Laser alignment of N-iododimethylamine at 50 GW/cm²

Treat N-iododimethylamine (SMILES CN(C)I) as a rigid rotor with polarizabilities 14.21, 10.18 and 9.02 Å³ along its principal axes of inertia a, b and c (B3LYP/def2-SVPD), in a linearly polarized, nonresonant laser. With no angular momentum about the polarization, a state is a function of the polarization's direction n = (x, y, z) in that frame. In GHz, with L = −i n×∇ on the unit sphere, rounded rotational constants, a coupling of 0.3163 per Å³·GW/cm² and an isotropic shift dropped,

H = 8.99 L_x² + 2.25 L_y² + 1.88 L_z² − 82.1x² − 18.3y².

Ignoring nuclear spin, bound the ground level E, the distance δ to the lowest level that is odd under n → −n, and the alignment ⟨x²⟩. All claims are about this model, not about experiment.

Bounds, including derived ones, are rounded outwards (lower ones down, upper ones up). Percentages come from the printed numbers.

Write X = x², Y = y² and Z = z², so that X + Y + Z = 1. Since ‖(iL_x − w·yz)ψ‖² ≥ 0, L_x² ≥ w(Z − Y) − w²YZ for any real w, and cyclically for the other axes. The choices w = (−0.194, 5.46, −5.266) give

8.99 L_x² ≥ −1.74406(Z − Y) − 0.33834764YZ,
2.25 L_y² ≥ 12.285(X − Z) − 67.0761ZX,
1.88 L_z² ≥ −9.90008(Y − X) − 52.13382128XY,

so H ≥ U ≈ −59.915X − 26.456Y − 14.029Z − 0.338YZ − 67.076ZX − 52.134XY. A quadratic on a triangle is lowest at a corner, or at a stationary point of an edge or of the inside. The corners give −59.915, −26.456 and −14.029, and the stationary points −61.588 at (0.842, 0, 0.158), −61.587 at (0.821, 0.179, 0) and −61.584 at (0.831, 0.096, 0.073). Hence E ≥ −61.59, where the potential alone gives −82.1.

The table shows what each square is worth, with the other w's optimized again. If the w's add to zero, U is the local energy of the exponential of a quadratic form, as in Barta's method. Slack is the distance to the best upper bound below, −59.736498374, relative to the zero-point energy 22.4.

choice | bound | slack
all three free | −61.59 | 8.3%
sum zero: (−0.194, 5.46, −5.266) | −61.59 | 8.3%
without 8.99 L_x² | −61.61 | 8.4%
without 2.25 L_y² | −69.36 | 43%
without 1.88 L_z² | −67.33 | 34%

Here the third free parameter gains almost nothing over Barta's form.

From above, |x|⁵ has ⟨x²⟩ = 11/13 and energy 4.13·25/9 − 82.1·11/13 − 18.3/13, so E ≤ −59.40, too high by 1.5% of the zero-point energy. To converge, keep the spherical harmonics of one parity up to degree J (Ritz's upper bound), and among the rest replace the potential by −82.1. That lowers H and leaves only degree J + 2 coupled, while higher degrees lie above 1.88(J + 4)(J + 5) − 82.1.

J (even, odd) | E | odd level | δ | time
0, 1 | [−80, −33] | [−73, −48] | [−40, 32] | 10 ms
2, 3 | [−64.7, −55.9] | [−60.8, −58.6] | [−5, 7] | 10 ms
4, 5 | [−59.88, −59.50] | [−59.739, −59.683] | [−0.24, 0.20] | 20 ms
6, 7 | [−59.7380, −59.7313] | [−59.72318, −59.72253] | [0.0081, 0.0155] | 20 ms
8, 9 | [−59.736507, −59.736453] | [−59.7230637, −59.7230600] | [0.013389, 0.013447] | 30 ms
10, 11 | [−59.73649840, −59.73649818] | [−59.723063205, −59.723063192] | [0.0134349, 0.0134353] | 40 ms
12, 13 | [−59.736498378, −59.736498374] | [−59.723063204, −59.723063201] | [0.0134351, 0.0134352] | 60 ms

This passes the three squares at J = 4. Without the laser δ would be 4.13, so it is now 0.0033 of that. E is concave in the coefficient 82.1 of −x², with slope −⟨x²⟩. It is at least −59.07285 at 81.3 and −60.40094 at 82.9, and at most −59.73649 midway. So (−59.07285 + 59.73649)/0.8 ≤ ⟨x²⟩ ≤ (−59.73649 + 60.40094)/0.8, and the a axis of N-iododimethylamine has 0.8295 ≤ ⟨x²⟩ ≤ 0.8306. The last Ritz state has means (0.83, 0.086, 0.084) for (X, Y, Z), uncertified.

Gaps and ratios use the printed bounds unless stated. Intermediate decimals and uncertified values are each rounded from full precision.